Casimir bounds for a Heisenberg magnet on a graph of ten sites and twelve bonds

Site i has spin sᵢ and spin vector Sᵢ (ħ = 1). Enclose the lowest eigenvalue E₀ of
  (a) H = 2S₁·S₂ + 2S₂·S₃ + 2S₂·S₄ + S₃·S₅ + S₄·S₅ + S₄·S₆ + 2S₄·S₇ + 2S₅·S₈ + 2S₆·S₉ + 2S₇·S₈ + S₇·S₉ + S₈·S₁₀, with all spins 1/2
  (b) H = 3S₁·S₂ + 2S₂·S₃ + 3S₂·S₄ + 4S₃·S₅ + 3S₄·S₅ + 3S₄·S₆ + 2S₄·S₇ + 2S₅·S₈ + 3S₆·S₉ + 3S₇·S₈ + 4S₇·S₉ + 4S₈·S₁₀, with spin 1/2 on sites 1, 5 and 9; 1 on sites 2, 3, 4, 6, 7, 8 and 10

Bounds are rounded outwards (lower ones down, upper ones up). Percentages come from the rounded numbers as printed.

(a) Giving each term its own lowest eigenvalue, E₀ ≥ −57/4. Larger blocks can do better, and the addition of angular momenta solves some of them.

If the spins of two groups of sites add up to p ≥ q, the scalar product of their spin vectors is at least −q(p + 1). Allowing stars (a site with some of its neighbours), write H as the sum of the left sides in
  2S₆·S₉ ≥ −2·(1/2)·(3/2) = −3/2
  S₂·(S₁ + S₃) ≥ −(1/2)·2 = −1
  S₂·(S₁ + S₃ + S₄) ≥ −(1/2)·(5/2) = −5/4
  S₄·(S₂ + S₅ + S₆ + S₇) ≥ −(1/2)·3 = −3/2
  S₅·(S₃ + S₈) ≥ −1
  S₇·(S₄ + S₈ + S₉) ≥ −5/4
  S₈·(S₅ + S₇ + S₁₀) ≥ −5/4
The shared terms add up: 1 + 1 = 2 for S₁·S₂, S₂·S₃, S₂·S₄, S₄·S₇, S₅·S₈, S₇·S₈. So E₀ ≥ −35/4 = −8.75. Allowing bipartite blocks (two groups with every bond between them) gains nothing.

For an upper bound, take 3a + 3b + 2c − 2d, where a = (1,2)(3,5)(4,7)(6,9)(8,10), b = (1,10)(2,3)(4,7)(5,8)(6,9), c = (1,10)(2,4)(3,5)(6,9)(7,8), d = (1,2)(3,10)(4,5)(6,9)(7,8) are products of singlets (↑↓ − ↓↑)/√2. Between two of them, Sᵢ·Sⱼ is −3/4 or 3/4 times the overlap if their bonds link i to j in an odd or even number of steps, and otherwise 0. So
  ⟨a|H|a⟩ = (3/4)(−2 − 1 − 2 − 2 − 1) = −6
  ⟨a|b⟩ = 1/4, ⟨a|H|b⟩ = (3/16)(−2 − 2 − 1 − 2 − 2 − 2 − 1) = −9/4
  ⟨a|c⟩ = 1/4, ⟨a|H|c⟩ = (3/16)(−2 − 2 − 1 − 2 − 2 − 2 − 1) = −9/4
  ⟨a|d⟩ = −1/4, ⟨a|H|d⟩ = (−3/16)(−2 − 1 − 1 − 2 − 2 − 2 − 2 − 1) = 39/16
  ⟨b|H|b⟩ = (3/4)(−2 − 2 − 2 − 2) = −6
  ⟨b|c⟩ = 1/4, ⟨b|H|c⟩ = (3/16)(−2 − 2 − 1 − 1 − 2 − 2 − 2 − 2) = −21/8
  ⟨b|d⟩ = −1/4, ⟨b|H|d⟩ = (−3/16)(−2 − 2 − 1 − 2 − 2 − 2 − 2) = 39/16
  ⟨c|H|c⟩ = (3/4)(−2 − 1 − 2 − 2) = −21/4
  ⟨c|d⟩ = −1/4, ⟨c|H|d⟩ = (−3/16)(−2 − 2 − 2 − 1 − 1 − 2 − 2) = 9/4
  ⟨d|H|d⟩ = (3/4)(−2 − 1 − 2 − 2) = −21/4
and ⟨H⟩ = [9·(−6) + 18·(−9/4) + 12·(−9/4) − 12·(39/16) + 9·(−6) + 12·(−21/8) − 12·(39/16) + 4·(−21/4) − 8·(9/4) + 4·(−21/4)]/[9 + 18·(1/4) + 12·(1/4) − 12·(−1/4) + 9 + 12·(1/4) − 12·(−1/4) + 4 − 8·(−1/4) + 4] = −651/89 ≤ −7.3146.

Hence −8.75 ≤ E₀ ≤ −7.3146, a gap of 20% of the trial energy's depth below the spectrum's mean (at 0). Numerically (uncertified) E₀ ≈ −7.9296, so the lower bound has 57% of the slack.

(b) Term by term, E₀ ≥ −53.

Allowing stars, write H as the sum of the left sides in
  3S₁·S₂ ≥ −3·(1/2)·2 = −3
  2S₃·S₅ ≥ −2·(1/2)·2 = −2
  S₇·S₉ ≥ −1
  S₈·S₁₀ ≥ −1·2 = −2
  2S₃·(S₂ + S₅) ≥ −2·1·(5/2) = −5
  S₄·(S₂ + S₅ + S₆) ≥ −1·(7/2) = −7/2
  2S₄·(S₂ + S₅ + S₆ + S₇) ≥ −2·1·(9/2) = −9
  S₈·(S₇ + S₁₀) ≥ −1·3 = −3
  2S₈·(S₅ + S₇ + S₁₀) ≥ −2·1·(7/2) = −7
  3S₉·(S₆ + S₇) ≥ −3·(1/2)·3 = −9/2
Here 2 + 2 = 4 for S₃·S₅; 1 + 3 = 4 for S₇·S₉; 1 + 1 + 2 = 4 for S₈·S₁₀; 1 + 2 = 3 for S₂·S₄, S₄·S₅, S₄·S₆, S₇·S₈. So E₀ ≥ −40. Allowing bipartite blocks gains nothing.

For an upper bound, take the state with
  S₂ + S₅ (spin 3/2) and S₁ + S₃ + S₄ (spin 5/2) coupled to spin 1 up, with scalar product −21/4 and ⟨S₁ᶻ⟩ = 7/20, ⟨S₂ᶻ⟩ = −1/2, ⟨S₃ᶻ⟩ = ⟨S₄ᶻ⟩ = 7/10, ⟨S₅ᶻ⟩ = −1/4
  S₇ + S₁₀ (spin 2) and S₈ + S₉ (spin 3/2) coupled to spin 1/2 down, with scalar product −9/2 and ⟨S₇ᶻ⟩ = ⟨S₁₀ᶻ⟩ = −1/2, ⟨S₈ᶻ⟩ = 1/3, ⟨S₉ᶻ⟩ = 1/6
  S₆ᶻ = −1
In a group of sites at its largest spin p, Sᵢ acts as sᵢ/p times the group's spin, and an inner bond gives sᵢsⱼ. The moments follow from a rule: if spins p and q are coupled to total spin S with Sᶻ = S, the first has the mean z component [S(S+1) + p(p+1) − q(q+1)]/(2S + 2). A bond between separate factors of the state gives ⟨Sᵢᶻ⟩⟨Sⱼᶻ⟩. This gives ⟨H⟩ = 3·(−7/10) + 2·(−7/5) + 3·(−7/5) + 4·(−7/10) + 3·(−7/10) + 3·(7/10)·(−1) + 2·(7/10)·(−1/2) + 2·(−1/4)·(1/3) + 3·(−1)·(1/6) + 3·(−3/2) + 4·(−3/4) + 4·(−3/2) = −929/30 ≤ −30.9666.

Hence −40 ≤ E₀ ≤ −30.9666, a gap of 29% of the trial energy's depth below the spectrum's mean (at 0). Numerically E₀ ≈ −36.3228, so the upper bound has 59% of the slack.